An entropy bound for a polygonal well

(a) A particle in the plane has H = −∇² + N (ħ²/2m = 1), where N = max[|3y − x|, |−3x − 3y|]. Enclose its lowest energy E₀.
(b) As in (a), with N = max[|3x − y|, |3x + 3y|, |3y − x|].
(c) As in (a), with N = max[|y − 4x|, |−3x − 3y|, |x − 3y|].

Bounds are rounded outwards (lower ones down, upper ones up). Percentage gaps come from the rounded numbers as printed.

(a) Cut the polygon N ≤ 1 into triangles from the origin, which come in opposite pairs. Half of the polygon's sides are
  3y − x = 1 from (0, 1/3) to (−1/2, 1/6): area 1/12, |∇N|² = 10
  −3x − 3y = 1 from (−1/2, 1/6) to (0, −1/3): area 1/12, |∇N|² = 18
So its area is A = 2(1/12 + 1/12) = 1/3, and |∇N|² has the mean μ = 2(5/6 + 3/2)/(1/3) = 14.

The logarithmic Sobolev inequality and Gibbs's principle give βE₀ ≥ 2 + ln(πβ/Z) for every β > 0, where Z = ∫exp(−βN) = 2A/β². The best β makes the right side 3. The logarithmic Sobolev bound is E₀ ≥ 3(π/(2eA))^(1/3) = 3(3π/(2e))^(1/3) > 3.60.

The state exp(−aN²/2) has the energy μa + √(π/(4a)). The best width of the trial state gives E₀ ≤ 3(πμ/16)^(1/3) = 3(7π/8)^(1/3) < 4.21.

So 3.60 ≤ E₀ ≤ 4.21, a gap of 14% of the upper bound. A grid gives about 3.78 (uncertified).

(b) Half of the polygon's sides are
  3x − y = 1 from (1/4, −1/4) to (1/3, 0): area 1/24, |∇N|² = 10
  3x + 3y = 1 from (1/3, 0) to (0, 1/3): area 1/18, |∇N|² = 18
  3y − x = 1 from (0, 1/3) to (−1/4, 1/4): area 1/24, |∇N|² = 10
So its area is A = 2(1/24 + 1/18 + 1/24) = 5/18, and |∇N|² has the mean μ = 2(5/12 + 1 + 5/12)/(5/18) = 66/5.

The logarithmic Sobolev bound is E₀ ≥ 3(π/(2eA))^(1/3) = 3(9π/(5e))^(1/3) > 3.829.

The best width of the trial state gives E₀ ≤ 3(πμ/16)^(1/3) = 3(33π/40)^(1/3) < 4.121.

So 3.829 ≤ E₀ ≤ 4.121, a gap of 7.1% of the upper bound. A grid gives about 3.94 (uncertified).

(c) Half of the polygon's sides are
  y − 4x = 1 from (−2/11, 3/11) to (−4/15, −1/15): area 7/165, |∇N|² = 17
  −3x − 3y = 1 from (−4/15, −1/15) to (0, −1/3): area 2/45, |∇N|² = 18
  x − 3y = 1 from (0, −1/3) to (2/11, −3/11): area 1/33, |∇N|² = 10
So its area is A = 2(7/165 + 2/45 + 1/33) = 116/495, and |∇N|² has the mean μ = 2(119/165 + 4/5 + 10/33)/(116/495) = 903/58.

The logarithmic Sobolev bound is E₀ ≥ 3(π/(2eA))^(1/3) = 3(495π/(232e))^(1/3) > 4.05.

The best width of the trial state gives E₀ ≤ 3(πμ/16)^(1/3) = 3(903π/928)^(1/3) < 4.36.

So 4.05 ≤ E₀ ≤ 4.36, a gap of 7.1% of the upper bound. A grid gives about 4.16 (uncertified).